Rydberg blockade on a king's graph with vacancies (36 atoms), at detuning Δ = 0

36 atoms sit on a square grid of spacing 1 (dots are empty):
  1  2  3  4  .  .  .
  .  5  .  6  7  8  .
  9 10 11 12 13 14 15
 16  . 17  . 18 19  .
 20  . 21 22 23 24 25
 26  . 27 28  . 29 30
 31 32 33 34 35 36  .
A radius of 1.6 blockades 83 pairs. No such pair may be doubly excited. In units of half the Rabi frequency, H = −Σ σˣᵢ − Δk on the allowed configurations, where k counts excited atoms and Δ = 0. Bound the lowest energy E₀.

Bounds, including those on Hψ/ψ, ⟨k⟩ and the cliques' levels, are rounded outwards (lower ones down, upper ones up). Widths come from the printed bounds.

Keeping the blockade only inside the cliques {1,2,5}, {3,4}, {6,7,12,13}, {8,14,15}, {9,10,16}, {11}, {17,21,22}, {18,19,23}, {20}, {24,25,29,30}, {26,31,32}, {27,28,33,34}, {35,36} enlarges the space, which can only lower the energy. Each clique is then a superatom whose drive grows as √size, with lowest level −√4 = −2, −√3 > −1.733, −√2 > −1.415 and −√1 = −1, so E₀ ≥ −3×2 − 6×1.733 − 2×1.415 − 2×1 = −21.228. Keeping it inside the larger parts {1…18} and {19…36}, with 1327 and 1376 states, certified diagonalization gives E₀ ≥ −9.037 − 9.090 = −18.127.

Off-diagonal elements are ≤ 0, so E₀ ≥ min Hψ/ψ for any ψ > 0 (Barta). The N(k) configurations with k excitations leave at most F(k) atoms free to be excited. Take ψ = 0.59ᵏ. Then Hψ/ψ (last column) is lowest for an excited set that leaves the most free:
k | N | F | −k/0.59 − 0.59F ≥
0 | 1 | 36 | −21.24
1 | 36 | 33 | −21.17
2 | 547 | 31 | −21.68
3 | 4609 | 28 | −21.61
4 | 23,808 | 26 | −22.12
5 | 78,768 | 23 | −22.05
6 | 169,613 | 20 | −21.97
7 | 237,316 | 16 | −21.31
8 | 212,397 | 14 | −21.82
9 | 118,152 | 11 | −21.75
10 | 39,148 | 8 | −21.67
11 | 7269 | 5 | −21.6
12 | 684 | 2 | −21.52
13 | 25 | 0 | −22.04
So this ψ gives E₀ ≥ −22.12. From above, ψ = 0.5ᵏ weights the rows by N×0.25ᵏ, mostly k = 1 (2.6%), k = 2 (9.9%), k = 3 (20.8%), k = 4 (26.9%), k = 5 (22.2%), k = 6 (12.0%) and k = 7 (4.2%). The unrounded weights give ⟨k⟩ ≥ 4.136, so E₀ ≤ −(2/0.5)⟨k⟩ ≤ −16.54.

Now let ψ be any function of k. Barta gives E₀ ≥ −21.79 if every ratio r(k) = ψ(k+1)/ψ(k) has F(k)r(k) ≤ 21.79 − k/r(k−1). Rounding each down:
  r(0) = 21.79/36 → 0.6052
  r(1) = (21.79 − 1/0.6052)/33 → 0.6102
  r(2) = (21.79 − 2/0.6102)/31 → 0.5971
  r(3) = (21.79 − 3/0.5971)/28 → 0.5987
  r(4) = (21.79 − 4/0.5987)/26 → 0.5811
  r(5) = (21.79 − 5/0.5811)/23 → 0.5732
  r(6) = (21.79 − 6/0.5732)/20 → 0.5661
  r(7) = (21.79 − 7/0.5661)/16 → 0.589
  r(8) = (21.79 − 8/0.589)/14 → 0.5862
  r(9) = (21.79 − 9/0.5862)/11 → 0.5851
  r(10) = (21.79 − 10/0.5851)/8 → 0.5873
  r(11) = (21.79 − 11/0.5873)/5 → 0.612
  r(12) = (21.79 − 12/0.612)/2 → 1.091
and finally 21.79 − 13/1.091 ≈ 9.9 ≥ 0. This is a tridiagonal eigenproblem with squared off-diagonals (k+1)F(k) = 36, 66, 93, 112, 130, 138, 140, 128, 126, 110, 88, 60, 26. Rayleigh's upper bound replaces F(k) by its mean (k+1)N(k+1)/N(k), giving 36, 60.8, 75.8, 82.6, 82.7, 77.5, 68.6, 57.3, 45.1, 33.1, 22.5, 13.6, 6.18.

Barta's and Rayleigh's bounds, each optimized separately, with parameters counted after symmetry and widths relative to the 16.57 that driving provably gains:
  ψ(k), from the two tridiagonal eigenvalues (13 parameters): [−21.79, −16.57], 32%
The larger parts do better from below, and narrow that to [−18.127, −16.57], 9.4%.

Elsewhere ψ(k) gives [−7.86, −7.11] at Δ = −4, [−37.95, −29.86] at Δ = 2 and [−261.32, −260.30] at Δ = 20. For large Δ the ends approach −13Δ − 26/Δ and −13Δ − 6.18/Δ.